Comparing five minima of two electrons on three charges 3/2

Two electrons move in the continuum around fixed charges 3/2, 3/2 and 3/2. In atomic units Ĥ has their kinetic energy and all Coulomb energies, including C/R among the centres. E(R) is the lowest level of the symmetry named:
(a) X(1) and X(3) are each a distance R from X(2), at an angle of 45°: ¹A₁ of C2v
(b) X(1) and X(3) are each a distance R from X(2), at an angle of 75°: ¹A₁ of C2v
(c) X(1) and X(3) are each a distance R from X(2), at an angle of 90°: ¹A₁ of C2v
(d) X(1) and X(3) are each a distance R from X(2), at an angle of 120°: ¹A₁ of C2v
(e) X(1), X(2) and X(3) form an equilateral triangle of side R: ¹A₁′ of D3h
How do their minima over R compare?

Bounds are rounded outwards (lower ones down, upper ones up). Differences between minima and their percentages come from the printed bounds.

At sizes chosen from an uncertified scan of each curve, correlated Gaussians give upper bounds. Lower bounds come from Bazley's projection of the repulsion, or from Temple's inequality weighted by the inverse kinetic energy, with Bazley's bound on the next level of the same symmetry. Near each minimum:

curve | C | enclosures of E at sizes R
(a) | (9/4)/0.7654 + 2·(9/4)/1 ≈ 7.440 | [−1.8925665, −1.8925347] at 2.405, [−1.8926259, −1.8925922] at 2.43, [−1.8925705, −1.8925343] at 2.465
(b) | 2·(9/4)/1 + (9/4)/1.2175 ≈ 6.348 | [−1.8909385, −1.8909156] at 2.022, [−1.8909812, −1.8909574] at 2.04, [−1.8909439, −1.8909191] at 2.063
(c) | 2·(9/4)/1 + (9/4)/1.414 ≈ 6.091 | [−1.8916257, −1.8916046] at 2.013, [−1.8916687, −1.8916460] at 2.03, [−1.8916315, −1.8916070] at 2.057
(d) | 2·(9/4)/1 + (9/4)/1.732 ≈ 5.799 | [−1.8945228, −1.8945027] at 2.07, [−1.8945634, −1.8945420] at 2.09, [−1.8945253, −1.8945034] at 2.12
(e) | 3·(9/4)/1 = 6.75 | [−1.89075038, −1.89074519] at 2.122, [−1.89075958, −1.89075471] at 2.13, [−1.89075166, −1.89074638] at 2.142

Scaling lengths by R turns R²Ĥ into a kinetic energy plus R times a fixed potential, so R²E is concave and lies above its chords. The chords through those sizes bound the minimum, and chords through further ones, which are not listed, show that E is higher in the rest of the range given. Where that range is open at one end or both, bounds without the electrons' repulsion cover what remains. A minimum over less than all R may be only local.

curve | sizes solved | range | R at the minimum | minimum | above (d)
(a) | 18 | R ≤ 4.6 | 2.405 to 2.465 | [−1.892697, −1.8925922] | [0.0018450, 0.0020498] (±5.3%)
(b) | 18 | R ≤ 3.9 | 2.022 to 2.063 | [−1.891024, −1.8909574] | [0.0035180, 0.0036846] (±2.3%)
(c) | 18 | R ≤ 3.78 | 2.013 to 2.057 | [−1.891734, −1.8916460] | [0.0028080, 0.0029960] (±3.2%)
(d) | 21 | R ≤ 3.43 | 2.07 to 2.12 | [−1.894642, −1.8945420] | —
(e) | 20 | R ≤ 4.2 | 2.122 to 2.142 | [−1.8907708, −1.89075471] | [0.0037712, 0.00388729] (±1.5%)

The minima are ordered (d) < (a) < (c) < (b) < (e). At R = 2.09, (d) is at least 0.0018450 below each of the others anywhere in its range. Nothing is proved about other shapes.